Stability against breakup of an exciton on a neutral donor with hole mass 1 and electron mass 12

Four point charges move in continuous three-dimensional space, with H = Σ pᵢ²/2mᵢ + Σᵢ<ⱼ qᵢqⱼ/rᵢⱼ and ħ = 1. Particles 1 to 4 have charges +1, −1, −1, +1 and masses ∞, 12, 12, 1. E is the bottom of the spectrum, with identical particles symmetric in space. Labels such as 12 name groups of particles. Is there a bound state, and by how much?

All bounds are rounded outwards (lower ones down, upper ones up), with T and the required −V rounded up. Percentages come from the printed numbers and, except the first trial function's, are rounded down.

By the HVZ theorem the continuum starts at the lowest breakup into two fragments. A trial energy proves binding only against lower bounds on those. A fragment with no attraction counts as 0, and a pair with attraction −g/r and ν = 1/mᵢ + 1/mⱼ has −g²/(2ν). Triples are bounded below by a verified local energy (Barta) or by their pairs. Upper bounds come from Gaussians or from their own breakups. Rounded outwards:
12, 13: g = 1, ν = 1/12, energy −6
24, 34: g = 1, ν = 13/12, energy [−0.4616, −0.4615]
123: [−6.3656, −6.3329], at least 5.5% below its pair 12
124, 134: [−6.0125, −6.0000], not shown to be below its pair 12
234: [−0.5136, −0.5122], at least 10% below its pair 24

The breakups, up to symmetry, are:
fragments | their charges | energy
12 + 34 | 0, 0 | [−6.4616, −6.4615]
123 + 4 | −1, +1 | [−6.3656, −6.3329]
124 + 3 | +1, −1 | [−6.0125, −6.0000]
234 + 1 | −1, +1 | [−0.5136, −0.5122]
14 + 23 | +2, −2 | 0
The lowest is 12 + 34.

A first trial function is exp(−Σ aᵢⱼrᵢⱼ²), with a₁₂ = a₁₃ = 17, a₂₄ = a₃₄ = 0.12 and the rest zero. Its kinetic energy is (3/2)Σaν ≈ (3/2)(2 × 17 × 1/12 + 2 × 0.12 × 13/12) ≈ 4.64. Each ⟨1/r⟩ is √(8/(πΩ)), where Ω is the pair's resistance in a network of conductances aᵢⱼ: Ω₁₂ = Ω₁₃ = 0.05862, Ω₁₄ = 4.196, Ω₂₃ = 0.1168, Ω₂₄ = Ω₃₄ = 4.196. The potential energy is −2 × 6.591 + 0.7790 + 4.669 − 2 × 0.7790 ≈ −9.29. The total, about −4.65, is 28% short of −6.4616.

Sums of such Gaussians, symmetrized and with every aᵢⱼ locally optimized as a random search adds terms, under a growing cap on their widths, give in ball arithmetic the upper bounds U. Margins are relative, and rounded down.
Gaussians | U | margin below −6.4616 | seconds
1 | −5.73 | −11.4% | 0.02
3 | −6.55 | 1.36% | 0.08
8 | −6.74 | 4.30% | 0.3
20 | −6.7965 | 5.18% | 1.1
60 | −6.8077 | 5.35% | 3.0
200 | −6.8084 | 5.36% | 14

U first passes −6.4616 with three Gaussians. The system is bound, by at least 0.346. A separate splitting of H into triples gives E ≥ −7.249, so the binding energy is at most 0.788.

In the last trial state (⟨1/r⟩ is rounded so as to raise the energy, and ⟨r⟩ is uncertified):
pairs | qᵢqⱼ | ⟨1/r⟩ | ⟨r⟩ | ⟨r⟩ of the pair alone
12, 13 | −1 | 8.2263 | 0.224 | 0.125
14 | +1 | 0.91401 | 1.59 | –
23 | +1 | 3.7639 | 0.363 | –
24, 34 | −1 | 0.92110 | 1.60 | 1.63
Its potential energy is thus V ≤ −13.616, and its kinetic energy is found to be T ≤ 38.195/m₂ + 38.195/m₃ + 0.44282/m₄. For other masses the same state, best dilated, gives E ≤ −V²/(4T). That proves binding if it's below each breakup whose fragments don't have opposite charges, since a 1/r tail binds any that do. For example:
change | T | E ≤ | those breakups ≥ | verdict
m₂ × 0.5 | 9.9916 | −4.638 | −6.429 (13 + 24) | undecided
m₂ × 0.9 | 7.1624 | −6.471 | −6.458 (13 + 24) | bound
m₂ × 1.1 | 6.5193 | −7.109 | −7.062 (12 + 34) | bound
m₂ × 2 | 5.2172 | −8.883 | −12.462 (12 + 34) | undecided
m₄ × 0.5 | 7.2515 | −6.391 | −6.240 (12 + 34) | bound
m₄ × 0.9 | 6.8579 | −6.758 | −6.419 (12 + 34) | bound
m₄ × 1.1 | 6.7684 | −6.847 | −6.504 (12 + 34) | bound
m₄ × 2 | 6.5873 | −7.036 | −6.858 (12 + 34) | bound
m₂ and m₃ × 0.5 | 13.175 | −3.517 | −3.429 (12 + 34) | bound
m₂ and m₃ × 0.9 | 7.5160 | −6.166 | −5.858 (12 + 34) | bound
m₂ and m₃ × 1.1 | 6.2300 | −7.439 | −7.065 (12 + 34) | bound
m₂ and m₃ × 2 | 3.6258 | −12.783 | −12.480 (12 + 34) | bound
At the original masses it's enough that −V ≥ 13.266 > √(4 × 6.8087 × 6.4616). The repulsions add up to at most 4.678 and can only raise thresholds, so they could all be 7.4% stronger.

Suppose that only one level of the trial state's symmetry lay below ρ = −6.4616, which isn't proved. With the state's variance of 0.805 and ρ − U ≥ 0.346, Temple's inequality would give E ≥ −6.808484 − 0.805/0.346 ≥ −9.14, no better than −7.249. A further calculation, which weights the residual by the inverse kinetic energy (Lehmann and Goerisch), would give −6.809310. Without the hypothesis, this shows only that some level lies between that value and ρ.